Contact forces on a line: energy bounds for ABCD with masses 1 : 1 : 3 : 4

Particles on a continuous line, at zero total momentum, have H = Σpᵢ²/2mᵢ − Σgᵢⱼ δ(xᵢ − xⱼ), with ħ = 1, masses m_A = 1, m_B = 1, m_C = 3 and m_D = 4, and couplings g_AB = 1, g_AC = 2, g_AD = 2, g_BC = 0, g_BD = 2 and g_CD = 0. Bound the bottom E of the spectrum of ABCD, and test its stability.

Bounds given as decimals are rounded outwards (lower ones down, upper ones up), and decimal values of ε down. Percentages come from the printed numbers.

Pairs. If the kinetic energy is shared out as Σaᵢⱼpᵢⱼ², with pᵢⱼ conjugate to xᵢ − xⱼ, each attractive pair contributes at least −g²/4a. With μ the reduced mass, the naive a = 1/(6μ) drops the pairs' overall motion, and Hall and Post's a = (mᵢ + mⱼ)/(2μΣm) does not. Their optimized version also mixes spectators' momenta into each pᵢⱼ (particles are numbered alphabetically). Percentages are gaps to the best upper bound, relative to its size.
The attractive pairs AB, AC, AD and BD get a = (1/3, 2/9, 5/24, 5/24) and E ≥ −3/4 − 9/2 − 24/5 − 24/5 = −297/20 (137%), or a = (2/9, 8/27, 25/72, 25/72) and E ≥ −9/8 − 27/8 − 72/25 − 72/25 = −513/50 (64%). With p₁₂ = (p₁ − p₂)/2 + (7/36)p₃ + (5/81)p₄, p₁₃ = (p₁ − p₃)/2 + (8/115)p₂ + (17/230)p₄, p₁₄ = (p₁ − p₄)/2 − (25/92)p₂ − (3/92)p₃ and p₂₄ = (p₂ − p₄)/2 − (5/16)p₁ − (69/224)p₃, the shares can be a = (0.29845, 0.50894, 0.45743, 0.50684), rounded down, and E ≥ −6.962 (11%).

Orderings. Cut space into the orderings of the particles, and split each contact's g into shares y and y′ for the two orderings that meet there. In one ordering, give the particles numbers u that step up by y from left to right. Completing the squares |∂ᵢΨ + 2mᵢuᵢΨ|², with Σmu shifted to 0, absorbs those shares and leaves the energy ε = −2[Σmu² − (Σmu)²/Σm], so E ≥ min ε. One choice is y = g/2. Another is Barta's, 2mᵢuᵢ = −∂ᵢ ln ψ for ψ = exp(−Σκᵢⱼ|xᵢ − xⱼ|) with κ = μg, and then ε is ψ's local energy. Mirror images are counted together.
Here κ = 1/2 (AB), 3/2 (AC), 8/5 (AD), 0 (BC), 8/5 (BD) and 0 (CD).
ordering | ε for y = g/2 | 2mu from ψ | its ε
ABCD | −4/9 | −18/5, −11/10, 3/2, 16/5 | −437/50
ABDC | −46/9 | −18/5, −11/10, 16/5, 3/2 | −437/50
ACBD | −8 | −18/5, 3/2, −11/10, 16/5 | −437/50
ACDB | −4 | −18/5, 3/2, 0, 21/10 | −453/50
ADBC | −8 | −18/5, 0, 21/10, 3/2 | −453/50
ADCB | −16/9 | −18/5, 0, 3/2, 21/10 | −453/50
BACD | −46/9 | −21/10, −13/5, 3/2, 16/5 | −181/25
BADC | −46/9 | −21/10, −13/5, 16/5, 3/2 | −181/25
BCAD | −16 | −21/10, −3/2, 2/5, 16/5 | −197/50
BDAC | −20 | −21/10, 0, 3/5, 3/2 | −69/25
CABD | −196/9 | −3/2, −3/5, −11/10, 16/5 | −61/25
CBAD | −82/9 | −3/2, −21/10, 2/5, 16/5 | −197/50
Halving is limited by CABD, where u = (0, 1, 3/2, 5/2) and E ≥ −2[113/4 − (25/2)²/9] = −196/9 (247%). Barta's choice is limited by ACDB, and gives E ≥ −453/50 (44%).

Best shares. Maximizing min ε, with y + y′ ≥ g at each contact, is a convex problem, whose solution is rounded here. The last column compares its multipliers with the orderings' probabilities in the best one-term trial state, each rounded so that they add up to 1.
ordering | y | ε | probability
ABCD | 1.09, 0.7, 0.1 | −6.498 | 0.045 / 0.043
ABDC | 0.95, 0.91, −0.1 | −6.541 | 0.085 / 0.070
ACBD | 1.56, −0.7, 1.03 | −6.523 | 0.080 / 0.066
ACDB | 1.67, −0.19, 0.97 | −6.479 | 0.144 / 0.117
ADBC | 1.3, 1.09, −0.7 | −6.464 | 0.096 / 0.078
ADCB | 1.54, 0.19, 0.7 | −6.543 | 0.091 / 0.085
BACD | −0.09, 1.44, 0.08 | −6.488 | 0.065 / 0.062
BADC | 0.05, 1.45, −0.08 | −6.483 | 0.111 / 0.101
BCAD | 0.71, 0.56, 0.46 | −6.527 | 0.060 / 0.070
BDAC | 1.07, 0.55, 0.33 | −6.543 | 0.112 / 0.156
CABD | 0.44, −0.03, 0.93 | −6.519 | 0.056 / 0.088
CBAD | −0.71, 1.03, 0.7 | −6.511 | 0.055 / 0.064
So E ≥ −6.543, and with six decimals in y, E ≥ −6.508 (3.8%, 0.08 s).

Upper bounds. The state exp(−Σ c × gap between neighbours) is continuous if each rate c depends only on the two groups that the gap separates, and an ordering then has weight Π1/c, as does its mirror image.
Barta's ψ has c = 18/5 (A|BCD), 21/10 (B|ACD), 3/2 (C|ABD), 16/5 (D|ABC), 47/10 (AB|CD), 21/10 (AC|BD) and 18/5 (AD|BC), and the weighted mean of its ε gives E ≤ −5.728. Rates (3.2, 2.2, 2.4, 3.9, 4.6, 3, 4.1) give −6.165, and a sum of six such terms gives −6.271 (10 s).

Result. The same method bounds the fragments, whose energies are the break-up thresholds. For the whole cluster, −6.508 ≤ E ≤ −6.271. The thresholds obey E(ABD) ≥ −4.230, E(ACD) ≥ −3.798, E(BD) + E(AC) ≥ −3.100 and E(ABC) ≥ −1.862, and the rest are no lower than the last, so ABCD is stable by at least 2.0.